Magnetization steps of spins 1 on a sawtooth ring of 8 triangles

All 16 sites have spin s = 1. H = Σ J Sᵢ·Sⱼ over 24 bonds:
J = 1 on the path 1–2–…–16, 1–3, 1–15, 1–16, 3–5, 5–7, 7–9, 9–11, 11–13, 13–15
Bound the lowest energy E(S) of each total spin. With M the total Sᶻ, which M are provably the ground state's in H − hM?

Bounds on E(S) are rounded outwards (lower ones down, upper ones up). Gaps, steps and percentages come from the printed numbers.

The polarized state has E(16) = 24×1 = 24. A magnon Σ uᵢS⁻ᵢ lowers this by ε if εuᵢ = Σⱼ J sⱼ(uᵢ − uⱼ). Here Σⱼ J sⱼ is 4 on {1,3,5,7,9,11,13,15} and 2 on {2,4,6,8,10,12,14,16}, which leads to ε(ε − 2)(ε − 4)(ε − 6)(ε² − 6ε + 6)²(ε⁴ − 12ε³ + 46ε² − 60ε + 18)² = 0. The largest ε is 6. With each spin split into 2s spins 1/2, magnons are bosons whose hard cores and SᶻSᶻ repulsion (J > 0) only raise the energy, so E(16 − k) ≥ 24 − 6k, and ε is the saturation field. A mode with this ε has u = 1 on {1,5,9,13} and −1 on {3,7,11,15}, and 0 elsewhere.

For S = 8, split H − 2M into solvable pieces and their symmetry images, whose minima add up to a lower bound. S(A) sums the spins on the sites A. M′ is a piece's own M:
  0.5 S(1,2,3)² − M′ is least at spin 0: 0.5×0 − 1×0 = 0 [8 images]
The pieces' fields total 2×1 = 2 on 1, 3, 5, 7, 9, 11, 13, 15; 1 on 2, 4, 6, 8, 10, 12, 14, 16. The field missing on single spins costs at most 8×1×1 = 8. Subtract the squares' s(s+1) terms, 24. The sum is −8 − 24 = −32, so at M = S, E(S) ≥ −32 + 2S.

A moment bound minimizes ⟨H⟩ requiring only ⟨O†O⟩ ≥ 0 for spin polynomials O of a given degree (at degree 3, scalars and vectors on connected sites), and that S² acts as S(S+1) in the moments used. From degree 2 it also uses two facts about a sector's lowest state: ⟨[H, Sᵢ·Sⱼ×Sₖ]⟩ = 0, and ⟨[O, [H, O]]⟩ ≥ 0 for O = Σ c Sᵢ·Sⱼ. At S = 8 the sizes are 12 (<0.1 s), 518 (2 s) and 1412 (4 s) moments. Certified bounds on E(S), with the pieces retuned for each S:
S | multiplets | magnons ≥ | pieces ≥ | degree 1 ≥ | degree 2 ≥ | degree 3 ≥ | trial ≤
15 | 15 | 18.000 | 18.000 | 0.182 | 17.675 | 17.999 | 18.000
14 | 120 | 12.000 | 12.000 | −4.488 | 11.842 | 12.208 | 12.254
13 | 664 | 6.000 | 6.000 | −8.658 | 6.499 | 6.870 | 6.973
12 | 2820 | 0.000 | 0.000 | −12.328 | 1.649 | 2.044 | 2.204
11 | 9708 | −6.000 | −4.000 | −15.497 | −2.705 | −2.303 | −2.106
10 | 28,000 | −12.000 | −8.000 | −18.165 | −6.560 | −6.184 | −5.952
9 | 69,120 | −18.000 | −12.000 | −20.333 | −9.917 | −9.595 | −9.308
8 | 148,122 | −24.000 | −16.000 | −22.001 | −12.769 | −12.505 | −12.316
7 | 278,070 | −30.000 | −18.000 | −23.167 | −14.963 | −14.496 | −14.031
6 | 459,576 | −36.000 | −20.000 | −23.831 | −16.598 | −16.048 | −15.547
5 | 669,240 | −42.000 | −22.000 | −24.001 | −17.816 | −17.256 | −16.767
4 | 854,880 | −48.000 | −24.000 | −24.001 | −18.661 | −18.089 | −17.671
3 | 945,504 | −54.000 | −24.000 | −24.001 | −19.176 | −18.539 | −17.983
2 | 877,320 | −60.000 | −24.000 | −24.001 | −19.411 | −18.786 | −18.232
1 | 625,992 | −66.000 | −24.000 | −24.001 | −19.478 | −18.911 | −18.471
0 | 227,475 | −72.000 | −24.000 | −24.001 | −19.482 | −18.943 | −18.717

Relative to the spectrum's width, about 24 + 18.717 = 42.717, the worst gaps to the trial energies are 125% for magnons (at S = 0), 15% for pieces (at S = 4), 42% for degree 1 (at S = 15), 2.8% for degree 2 (at S = 3) and 1.3% for degree 3 (at S = 3).

M = S is lowest wherever its trial energy − hS is below the lower bound − hS′ of every other spin S′. That proves these steps below saturation:
  M = 8 between h = −12.316 + 14.496 = 2.18 and −9.595 + 12.316 = 2.721
  M = 10 between h = −5.952 + 9.595 = 3.643 and −2.303 + 5.952 = 3.649
  M = 11 between h = −2.106 + 6.184 = 4.078 and 2.044 + 2.106 = 4.15
  M = 12 between h = 2.204 + 2.303 = 4.507 and 6.87 − 2.204 = 4.666
  M = 13 between h = 6.973 − 2.044 = 4.929 and 12.208 − 6.973 = 5.235
  M = 14 between h = 12.254 − 6.87 = 5.384 and 18 − 12.254 = 5.746
  M = 15 between h = 18 − 12.208 = 5.792 and 24 − 18 = 6
The widest of these, at 1/2 of the full M, spans 9.0% of the saturation field. The table leaves M = 0, 1, 2, 3, 4, 5, 6, 7 and 9 undecided.